Bounds on BeLiHe⁷⁺ (line, R = 0.5 bohr) carried over from other molecules

Two electrons move in the continuum around fixed nuclei: Li, Be and He lie on a line in that order, with spacing R, where R = 0.5. In atomic units Ĥ = h₁ + h₂ + 1/r₁₂, with h = −∇²/2 − 3/r_Li − 4/r_Be − 2/r_He. Energies omit the nuclear repulsion, 8/0.5 + 12/0.5 + 6/1 = 46. The point group is C∞v, of whose rotations about the z axis only multiples of 45° are used to sort the states. How well do certified results for other charges and sizes bound the energy E of its lowest singlet and triplet, with no new integral?

Bounds are rounded outwards (lower ones down, upper ones up), with L/κ and its weighted sum rounded down and the cost of missing charge up. Percentages come from the printed numbers.

Let another molecule have the certified lower bound L, and fit on some of these centres when enlarged κ times. Scaling gives κT − ΣZ/r + 1/r₁₂ ≥ L/κ with its charges Z, where T is the kinetic energy. From a library of solved molecules of comparable charge and size, a linear program picks some, with weights w that use no more repulsion than Ĥ has (Σw ≤ 1), and leave a share t = 1 − Σwκ ≥ 0 of T. If charges totalling z are missing once w is rounded down, they and tT are bounded like a hydrogenic atom, which costs z²/t for singlets and 5z²/(8t) for triplets. Then E is at least Σ wL/κ less that cost. Each row names a molecule, its charges and the centres that it is put on, and κ is the first two centres' distance here over that in the molecule (rounded up if irrational).

singlets of diatomics | L | κ | Z at Li | Z at Be | Z at He | L/κ | w
LiHe³⁺ (3, 2) on Be, Li | −11.675 | 0.5/1 = 0.5 | 2 | 3 | 0 | −23.350 | 0.472
CBe⁸⁺ (6, 4) on Be, He | −54.199 | 0.5/0.4 = 1.25 | 0 | 6 | 4 | −43.360 | 0.097
C₂¹⁰⁺ (6, 6) on Li, He | −50.861 | 1/0.8 = 1.25 | 6 | 0 | 6 | −40.689 | 0.18
OC¹²⁺ (8, 6) on Be, Li | −103.824 | 0.5/0.3 = 5/3 | 6 | 8 | 0 | −62.295 | 0.162
OC¹²⁺ (8, 6) on Be, He | −103.824 | 0.5/0.3 = 5/3 | 0 | 8 | 6 | −62.295 | 0.087
weighted sum |  | 0.99725 | 2.996 | 3.99 | 1.99 | −38.0626 | 0.998

With z = 0.004 + 0.01 + 0.01 and t = 0.00275, E ≥ −38.0626 − 0.2095 = −38.2721.

singlets of up to three centres | L | κ | Z at Li | Z at Be | Z at He | L/κ | w
LiHe₂⁵⁺ (2, 3, 2) on Li, Be, He | −20.077 | 0.5/0.6 = 5/6 | 2 | 3 | 2 | −24.093 | 0.375
BeHeH⁵⁺ (2, 4, 1) on Li, Be, He | −23.615 | 0.5/0.6 = 5/6 | 2 | 4 | 1 | −28.338 | 0.125
Be₂Li⁹⁺ (4, 4, 3) on Li, Be, He | −42.187 | 0.5/0.5 = 1 | 4 | 4 | 3 | −42.187 | 0.375
NBe⁹⁺ (7, 4) on Be, Li | −72.820 | 0.5/0.3 = 5/3 | 4 | 7 | 0 | −43.692 | 0.125
weighted sum |  | 1 | 3 | 4 | 2 | −33.8588 | 1

No charge is missing, so E ≥ −33.8588. From above, the library's best singlet trial function for this shape, that of Li₂He⁶⁺ (3, 3, 2) on Li, Be, He, with κ = 5/6, has T ≤ 10.874, 1/r₁₂ ≤ 1.875 and Σ1/r ≥ 4.437 at Li, 5.849 at Be and 2.922 at He, so E ≤ 10.874/(5/6)² + (1.875 − 3·4.437 − 4·5.849 − 2·2.922)/(5/6) ≤ −33.152.

triplets of diatomics | L | κ | Z at Li | Z at Be | Z at He | L/κ | w
LiHe³⁺ (3, 2) on Be, Li | −9.863 | 0.5/1 = 0.5 | 2 | 3 | 0 | −19.726 | 0.472
CBe⁸⁺ (6, 4) on Be, He | −43.030 | 0.5/0.4 = 1.25 | 0 | 6 | 4 | −34.424 | 0.097
C₂¹⁰⁺ (6, 6) on Li, He | −49.728 | 1/0.8 = 1.25 | 6 | 0 | 6 | −39.783 | 0.18
OC¹²⁺ (8, 6) on Be, Li | −83.909 | 0.5/0.3 = 5/3 | 6 | 8 | 0 | −50.346 | 0.162
OC¹²⁺ (8, 6) on Be, He | −83.909 | 0.5/0.3 = 5/3 | 0 | 8 | 6 | −50.346 | 0.087
weighted sum |  | 0.99725 | 2.996 | 3.99 | 1.99 | −32.3469 | 0.998

With z = 0.004 + 0.01 + 0.01 and t = 0.00275, E ≥ −32.3469 − 0.1310 = −32.4779.

triplets of up to three centres | L | κ | Z at Li | Z at Be | Z at He | L/κ | w
BHe₂⁷⁺ (2, 5, 2) on Li, Be, He | −29.467 | 0.5/0.5 = 1 | 2 | 5 | 2 | −29.467 | 11/48
Li₂He⁶⁺ (3, 3, 2) on Li, Be, He | −20.683 | 0.5/0.6 = 5/6 | 3 | 3 | 2 | −24.820 | 13/24
Be₂Li⁹⁺ (4, 4, 3) on Li, Be, He | −37.064 | 0.5/0.5 = 1 | 4 | 4 | 3 | −37.064 | 1/24
Be₃¹⁰⁺ (4, 4, 4) on Li, Be, He | −46.184 | 0.5/0.4 = 1.25 | 4 | 4 | 4 | −36.948 | 1/12
NBe⁹⁺ (7, 4) on Be, Li | −54.839 | 0.5/0.3 = 5/3 | 4 | 7 | 0 | −32.904 | 5/48
weighted sum |  | 1 | 3 | 4 | 2 | −28.2479 | 1

No charge is missing, so E ≥ −28.2479. From above, the library's best triplet trial function for this shape, that of Li₂He⁶⁺ (3, 3, 2) on Li, Be, He, with κ = 5/6, has T ≤ 12.378, 1/r₁₂ ≤ 1.159 and Σ1/r ≥ 4.495 at Li, 4.724 at Be and 3.279 at He, so E ≤ 12.378/(5/6)² + (1.159 − 3·4.495 − 4·4.724 − 2·3.279)/(5/6) ≤ −27.511.

Solving this system directly shows the losses. In brackets is each bound's distance from the direct upper bound, relative to the ionization energy (the ion's ground energy, from a separate trial function, less this level's upper bound: −18.014 + 33.485 = 15.471 for ¹Σ⁺, −18.014 + 27.720 = 9.706 for ³Σ⁺):

spin | direct enclosure | direct, without electron repulsion | carried lower bounds | carried upper bound
singlet | [−33.4857859, −33.4857349] | −36.034 (16%) | −38.2721 (31%), −33.8588 (2.4%) | −33.152 (2.2%)
triplet | [−27.720613, −27.720402] | −29.170 (15%) | −32.4779 (49%), −28.2479 (5.4%) | −27.511 (2.2%)

The carried bounds alone put the triplet at least 4.9041 above the singlet.